Is the ground state in a magnetic field rotationally symmetric?

(a) A particle in the plane has H = −∇² − BL + B²r²/4 + v, with L its angular momentum, B = 1 and v = r⁶/4 − r². Let E(m) be its lowest energy with L = m. Without a field the ground state has m = 0. Prove or refute that it still has.
(b) As in (a), with v = r⁶/2 − r².

Bounds are rounded outwards (lower ones down, upper ones up). Differences and percentages come from the rounded numbers as printed.

(a) For ψ = rᵐe^(imθ)f(r) with m ≥ 0, f is a radial function in 2m + 2 dimensions with V = v + B²r²/4 − mB, and E(−m) = E(m) + 2mB.

For m = 0, V = r⁶/4 − 3r²/4. The state ψ = e^(−ar²/2) has ⟨rⁿ⁺²⟩/⟨rⁿ⟩ = (n + 2)/(2a), and kinetic energy a. So ⟨H⟩ = a + 3/(2a³) − 3/(4a), which has a minimum near a = 1.33, and a = 3/2 gives E(0) ≤ 3/2 + 4/9 − 1/2 = 13/9 < 1.45.

For m = 1, V = r⁶/4 − 3r²/4 − 1. For real W(r), integrating ‖f′ + Wf‖² by parts gives H = A†A + U, with A = d/dr + W and U = V + div W − W², where div W = W′ + 3W/r (it is enough to treat f that vanish near r = 0). As A†A ≥ 0, E(1) ≥ inf U, and a number lies under U if the difference can be written with no negative term. With W = br³ + ar, U = (1/4 − b²)r⁶ − 2abr⁴ + (−a² + 6b − 3/4)r² + 4a − 1, and inf U is largest near a = 0.833 and b = 0.333. For W = r³/3 + 5r/6,
  div W = 2r² + 10/3 and W² = r⁶/9 + 5r⁴/9 + 25r²/36
  U = 5r⁶/36 − 5r⁴/9 + 5r²/9 + 7/3
  U − 7/3 = 5r⁶/36 − 5r⁴/9 + 5r²/9 = (5/36)r²(r² − 2)² ≥ 0
so E(1) ≥ 7/3 > 2.33.

With the same W, each further unit of m adds 2W/r − B = 2r²/3 + 2/3 to U. So the bound holds for every m ≥ 1, and the claim is true here.

Uncertified, the levels for m = 0 to 2 are 1.238, 2.485 and 4.408. The proved E(1) − E(0) ≥ 2.33 − 1.45 = 0.88 is 71% of the numerical difference.

(b) For m = 0, V = r⁶/2 − 3r²/4. The state ψ = e^(−ar²/2) has ⟨rⁿ⁺²⟩/⟨rⁿ⟩ = (n + 2)/(2a), and kinetic energy a. So ⟨H⟩ = a + 3/a³ − 3/(4a), which has a minimum near a = 1.63, and a = 2 gives E(0) ≤ 2 + 3/8 − 3/8 = 2.

For m = 1, V = r⁶/2 − 3r²/4 − 1. With W = ar, U = r⁶/2 − (a² + 3/4)r² + 4a − 1, and inf U is largest near a = 1.45. For W = 3r/2,
  div W = 6 and W² = 9r²/4
  U = r⁶/2 − 3r² + 5
  U − 13/6 = r⁶/2 − 3r² + 17/6 = (r² − 7/5)²(r²/2 + 197/160) + (27/160)(r² − 71/45)² ≥ 0
so E(1) ≥ 13/6 > 2.16.

With the same W, each further unit of m adds 2W/r − B = 2 to U. So the bound holds for every m ≥ 1, and the claim is true here.

Uncertified, the levels for m = 0 to 2 are 1.694, 3.492 and 6.063. The proved E(1) − E(0) ≥ 2.16 − 2 = 0.16 is 8.9% of the numerical difference.